Casimir bounds for Cr₈ as a ring of 8

All 8 sites are Cr³⁺ (s = 3/2). H = Σ J Sᵢ·Sⱼ over 8 bonds (model values, cm⁻¹):
J = 4 on 1–2, 1–8, 2–3, 3–4, 4–5, 5–6, 6–7, 7–8
Bound E₀, the lowest of its 65,536 energies, by splitting H into solvable pieces.

Bounds are rounded outwards (lower ones down, upper ones up). Gaps, the slack and its shares come from the printed numbers.

If H is a sum of pieces, E₀ is at least the sum of their lowest eigenvalues. S(A) sums the spins on the sites A, so S(A)² = Σ s(s+1) + 2Σ Sᵢ·Sⱼ. Two such spins of sizes a and b, coupled to c (written a ⊗ b → c), have S(A)·S(B) = [c(c+1) − a(a+1) − b(b+1)]/2. Images are under the 16 symmetries generated by (2 8)(3 7)(4 6) and (1 2 3 4 5 6 7 8).

Minimizing each bond, E₀ ≥ −8×4×(3/2)×(3/2 + 1) = −120. That would need S₁·S(2,8) = −2×3.75 = −7.5, below its minimum −6.

A star is a site with some of its neighbours. A linear program shares the couplings among stars:
  2 S₁·S(2,8) ≥ −2×(3/2)×(3 + 1) = −12 [8 images]
Pairs in several pieces get their full J: 2×2 = 4 on 1–2 (and pairs equivalent by symmetry). So E₀ ≥ −8×12 = −96.

Any state's mean energy bounds E₀ from above. A collinear state with 2, 4, 6, 8 down satisfies every bond and gives −8×9 = −72. In a coupled state Sᵢ acts as gᵢS(A) (projection theorem), with g = 1 at first. Joining A to B adds the energy K times the product S(A)·S(B), where K = Σ J gᵢgⱼ over the bonds between them:
  Align S(1,3) to 3: g = 1/2.
  Align S(4,6) to 3: g = 1/2.
  S(4,6) with S₅, 3 ⊗ 3/2 → 3/2: product (3.75 − 12 − 3.75)/2 = −6, K = 2×4×(1/2) = 4, energy −24; g scales by (12 − 6)/3.75 = 8/5 and −3/5.
  S(4,5,6) with S₈, 3/2 ⊗ 3/2 → 3: product (12 − 3.75 − 3.75)/2 = 2.25, K = 0, energy 0; g scales by 1/2 and 1/2.
  S(4,5,6,8) with S₇, 3 ⊗ 3/2 → 3/2: product (3.75 − 12 − 3.75)/2 = −6, K = 4×(2/5) + 4×(1/2) = 3.6, energy −21.6; g scales by (12 − 6)/3.75 = 8/5 and −3/5.
  S₂ with S(4…8), 3/2 ⊗ 3/2 → 3: product (12 − 3.75 − 3.75)/2 = 2.25, K = 0, energy 0; g scales by 1/2 and 1/2.
  S(1,3) with S(2,4…8), 3 ⊗ 3 → 0: product (0 − 12 − 12)/2 = −12, K = 2×4×(1/2)×(1/2) + 4×(2/5)×(1/2) + 4×(8/25)×(1/2) = 3.44, energy −41.28.
So E₀ ≤ −24 − 21.6 − 41.28 = −86.88, with S = 0.

method | certified E₀ | relative gap to −91.720
8 bonds | ≥ −120.000 | 31%
+ 8 stars | ≥ −96.000 | 4.7%
+ mixtures of S(A)², S(B)², S(A)·S(B) (<0.1 s) | ≥ −96.000 | 4.7%
SDP, ⟨O†O⟩ ≥ 0 for O linear in the spins (4 moments, <0.1 s) | ≥ −120.001 | 31%
SDP, O quadratic (42 moments, <0.1 s) | ≥ −92.304 | 0.64%
collinear | ≤ −72.000 | 22%
coupled | ≤ −86.880 | 5.3%
matrix-product state (44 multiplets kept, S = 0, 0.6 s) | ≤ −91.720 | 0

Uncertified ⟨Sᵢ·Sⱼ⟩, averaged over images, in the matrix-product state (coupled state in brackets): −2.87 (−2.72) on 1–2. The last split's slack, −91.72 + 96 = 4.28, divides among its pieces by how far their means in that state (from unrounded correlations) exceed their minima:
piece | mean | minimum | share with images
2 S₁·S(2,8) | −11.465 | −12 | 100%